Charge transfer with four strictly correlated electrons on 9 sites of a face-centred cubic lattice

A finite lattice model has four electrons, at most one per site. With coordinates in units of 1/√2, the sites are A (4,0,0), B (3,1,0), C (1,0,1), D (2,1,1), E (2,0,2), F (1,1,2), G (0,2,2), H (2,2,2), J (2,3,3). The Coulomb pair energy 36/r is rounded to w = 36, 25, 21, 18, 16, 15, 14, 11, 10 at squared distances r² = 1, 2, 3, 4, 5, 6, 7, 11, 12. For 0 ≤ x ≤ 0.8 the mean occupations are ρ = A x, B 0.8 − x, C 0.1 + x, D 0.6, E 0.6, F 0.3, G 0.3, H 0.8 − x, J 0.5. A plan is a mixture of configurations (lists of occupied sites) with these means, and V(x) is the least mean repulsion of any plan.

The pair energies are
   B  C  D  E  F  G  H  J
A 36 16 21 18 14 10 15 11
B    21 36 21 18 14 21 14
C       36 36 36 21 21 14
D          36 36 21 36 18
E             36 18 25 16
F                36 36 21
G                   25 21
H                      36

Lower bounds. For a potential u on the sites, let c be the least of repulsion minus summed u over the 126 configurations. Averaging over a plan gives V(x) ≥ c + Σ u_i ρ_i(x), a line of slope u_A + u_C − u_B − u_H. Each u below is optimal at the stated x, and a configuration that attains c is in brackets.
1. At x = 0, u = (0, 25, 27, 59, 33, 41, 8, 57, 17) has c = 158 − 157 = 1 (ADFH) and Σuρ = 146.7 − 55x, so V ≥ 147.7 − 55x.
2. At x = 0.8, u = (2, 13, 42, 47, 42, 43, 8, 20, 0) has c = 159 − 134 = 25 (ACDF) and Σuρ = 99.3 + 11x, so V ≥ 124.3 + 11x.
3. Lines 1 and 2 cross at x ≈ 0.35, where u = (0, 22, 38, 59, 37, 43, 15, 35, 6) has c = 125 − 112 = 13 (ACDG) and Σuρ = 127.4 − 19x, so V ≥ 140.4 − 19x.
4. Lines 1 and 3 cross at x ≈ 0.20, where u = (0, 22, 32, 59, 37, 39, 11, 47, 16) has c = 145 − 138 = 7 (ACDH) and Σuρ = 139 − 37x, so V ≥ 146 − 37x.
5. Lines 2 and 3 cross at x ≈ 0.54, where u = (0, 14, 40, 51, 40, 45, 14, 32, 6) has c = 116 − 97 = 19 (ACDJ) and Σuρ = 116.1 − 6x, so V ≥ 135.1 − 6x.
6. Lines 1 and 4 cross at x ≈ 0.09, where u = (0, 24, 28, 58, 34, 40, 7, 54, 16) has c = 145 − 140 = 5 (ACDH) and Σuρ = 142.5 − 50x, so V ≥ 147.5 − 50x.
7. Lines 3 and 4 cross at x ≈ 0.31, where u = (0, 22, 34, 57, 35, 39, 13, 35, 6) has c = 145 − 126 = 19 (ACDH) and Σuρ = 122.8 − 23x, so V ≥ 141.8 − 23x.
8. Lines 3 and 5 cross at x ≈ 0.41, where u = (0, 14, 40, 51, 39, 45, 15, 33, 6) has c = 125 − 106 = 19 (ACDG) and Σuρ = 116.6 − 7x, so V ≥ 135.6 − 7x.
9. Lines 2 and 5 cross at x ≈ 0.64, where u = (0, 12, 41, 49, 40, 45, 11, 26, 2) has c = 159 − 135 = 24 (ACDF) and Σuρ = 105.7 + 3x, so V ≥ 129.7 + 3x.
10. Lines 1 and 6 cross at x = 0.04, where u = (0, 24, 27, 58, 33, 40, 7, 55, 16) has c = 145 − 140 = 5 (ACDH) and Σuρ = 142.6 − 52x, so V ≥ 147.6 − 52x.
11. Lines 4 and 6 cross at x ≈ 0.12, where u = (0, 22, 31, 59, 37, 39, 10, 48, 16) has c = 145 − 138 = 7 (ACDH) and Σuρ = 139.4 − 39x, so V ≥ 146.4 − 39x.
12. Lines 2 and 9 cross at x ≈ 0.68, where u = (1, 13, 42, 47, 41, 43, 9, 21, 0) has c = 159 − 133 = 26 (ACDF) and Σuρ = 99.8 + 9x, so V ≥ 125.8 + 9x.

Upper bounds. At both ends, and wherever the highest line changes, a plan attains it:
x = 0: 0.3 BEGH + 0.2 BDFJ + 0.1 BDEH + 0.1 BDFH + 0.1 BEHJ + 0.1 CDHJ + 0.1 DEHJ costs 0.3·124 + 0.2·143 + 0.1·175 + 0.1·183 + 0.1·133 + 0.1·161 + 0.1·167 = 147.7.
Lines 1 and 10, x = 0.1/3 = 1/30: 0.3 BEGH + 7/30 BDFJ + 2/15 BDEH + 2/15 CDHJ + 1/15 BEHJ + 1/15 DEHJ + 1/30 ADFH + 1/30 BEFH costs 0.3·124 + (7/30)·143 + (2/15)·175 + (2/15)·161 + (1/15)·133 + (1/15)·167 + (1/30)·158 + (1/30)·157 = 2188/15.
Lines 10 and 6, x = 0.1/2 = 0.05: 0.3 BEGH + 0.25 BDFJ + 0.15 CDHJ + 0.1 BDEH + 0.05 ADEH + 0.05 BEFH + 0.05 BEHJ + 0.05 DEHJ costs 0.3·124 + 0.25·143 + 0.15·161 + 0.1·175 + 0.05·151 + 0.05·157 + 0.05·133 + 0.05·167 = 145.
Lines 6 and 11, x = 1.1/11 = 0.1: 0.3 BDFJ + 0.3 BEGH + 0.1 ADEH + 0.1 BCEH + 0.1 CDHJ + 0.1 DEHJ costs 0.3·143 + 0.3·124 + 0.1·151 + 0.1·145 + 0.1·161 + 0.1·167 = 142.5.
Lines 11 and 4, x = 0.4/2 = 0.2: 0.2 ADFJ + 0.2 BCEH + 0.2 BEGH + 0.1 BDEJ + 0.1 BDFJ + 0.1 CDHJ + 0.1 DEGH costs 0.2·121 + 0.2·145 + 0.2·124 + 0.1·141 + 0.1·143 + 0.1·161 + 0.1·161 = 138.6.
Lines 4 and 7, x = 4.2/14 = 0.3: 0.3 BCEH + 0.2 ADFJ + 0.2 DEGJ + 0.1 ACDH + 0.1 BDFJ + 0.1 BEGH costs 0.3·145 + 0.2·121 + 0.2·130 + 0.1·145 + 0.1·143 + 0.1·124 = 134.9.
Lines 7 and 3, x = 1.4/4 = 0.35: 0.35 BCEH + 0.25 ADFJ + 0.2 DEGJ + 0.05 ACDH + 0.05 ADEG + 0.05 BCGH + 0.05 BDFJ costs 0.35·145 + 0.25·121 + 0.2·130 + 0.05·145 + 0.05·124 + 0.05·123 + 0.05·143 = 133.75.
Lines 3 and 8, x = 4.8/12 = 0.4: 0.4 BCEH + 0.3 ADFJ + 0.1 ADEG + 0.1 CDGJ + 0.1 DEGJ costs 0.4·145 + 0.3·121 + 0.1·124 + 0.1·131 + 0.1·130 = 132.8.
Lines 8 and 5, x = 0.5: 0.2 ADEG + 0.2 BCEH + 0.1 ACDJ + 0.1 ACEH + 0.1 ADFJ + 0.1 BCFJ + 0.1 CDFJ + 0.1 DEGJ costs 0.2·124 + 0.2·145 + 0.1·116 + 0.1·131 + 0.1·121 + 0.1·124 + 0.1·161 + 0.1·130 = 132.1.
Lines 5 and 9, x = 5.4/9 = 0.6: 0.3 ADEG + 0.2 ACEH + 0.2 BCFJ + 0.1 ACDJ + 0.1 CDEJ + 0.1 CDFJ costs 0.3·124 + 0.2·131 + 0.2·124 + 0.1·116 + 0.1·156 + 0.1·161 = 131.5.
Lines 9 and 12, x = 3.9/6 = 0.65: 0.25 ADEG + 0.2 CDEJ + 0.15 ACEH + 0.15 BCFJ + 0.1 ACFJ + 0.05 ACDF + 0.05 ACDG + 0.05 ACDJ costs 0.25·124 + 0.2·156 + 0.15·131 + 0.15·124 + 0.1·112 + 0.05·159 + 0.05·125 + 0.05·116 = 131.65.
Lines 12 and 2, x = 1.5/2 = 0.75: 0.2 CDEJ + 0.15 ACDF + 0.15 ACEG + 0.15 ACFJ + 0.15 ADEG + 0.1 ACDJ + 0.05 ACEH + 0.05 BCEJ costs 0.2·156 + 0.15·159 + 0.15·119 + 0.15·112 + 0.15·124 + 0.1·116 + 0.05·131 + 0.05·122 = 132.55.
x = 0.8: 0.2 ACDF + 0.2 ACEG + 0.2 CDEJ + 0.1 ACDJ + 0.1 ACEJ + 0.1 ACFJ + 0.1 ADEG costs 0.2·159 + 0.2·119 + 0.2·156 + 0.1·116 + 0.1·111 + 0.1·112 + 0.1·124 = 133.1.
Mixing neighbouring plans attains it in between, so V is exact throughout. Its greatest sag below its end-to-end chord is 7.6, and relative to that the largest gap was 72% with 2 lines, 26% with 3, 22% with 4, 4.2% with 5 to 8, 2.2% with 9 or 10 and 2.0% with 11.

At a kink two potentials are optimal, so their difference stops a combination of counts n from fluctuating:
x | slope | in every optimal plan
1/30 | −55 → −52 | n(ACE) − n(H) = 0
0.05 | −52 → −50 | n(CE) − n(H) = 0
0.1 | −50 → −39 | 9n(H) + 5n(B) + 4n(F) + 3n(AJ) + 2n(D) = 14, and also n(FH) = 1
0.2 | −39 → −37 | n(CG) − n(H) = 0
0.3 | −37 → −23 | n(CG) − n(DE) − 5n(J) − 6n(H) = −6, and also n(HJ) = 1
0.35 | −23 → −19 | 2n(CF) + n(DEG) = 3
0.4 | −19 → −7 | n(CEF) − n(H) − 4n(BD) = −3, and also n(BD) = 1
0.5 | −7 → −6 | n(E) − n(GH) = 0
0.6 | −6 → 3 | n(C) − 2n(BD) − 3n(G) − 4n(J) − 6n(H) = −5, and also n(CG) = 1
0.65 | 3 → 9 | n(ABCE) − n(H) = 2
0.75 | 9 → 11 | n(AE) − n(GH) = 1
For any bias b between −37 and −23, V(x) − bx is least at x = 0.3.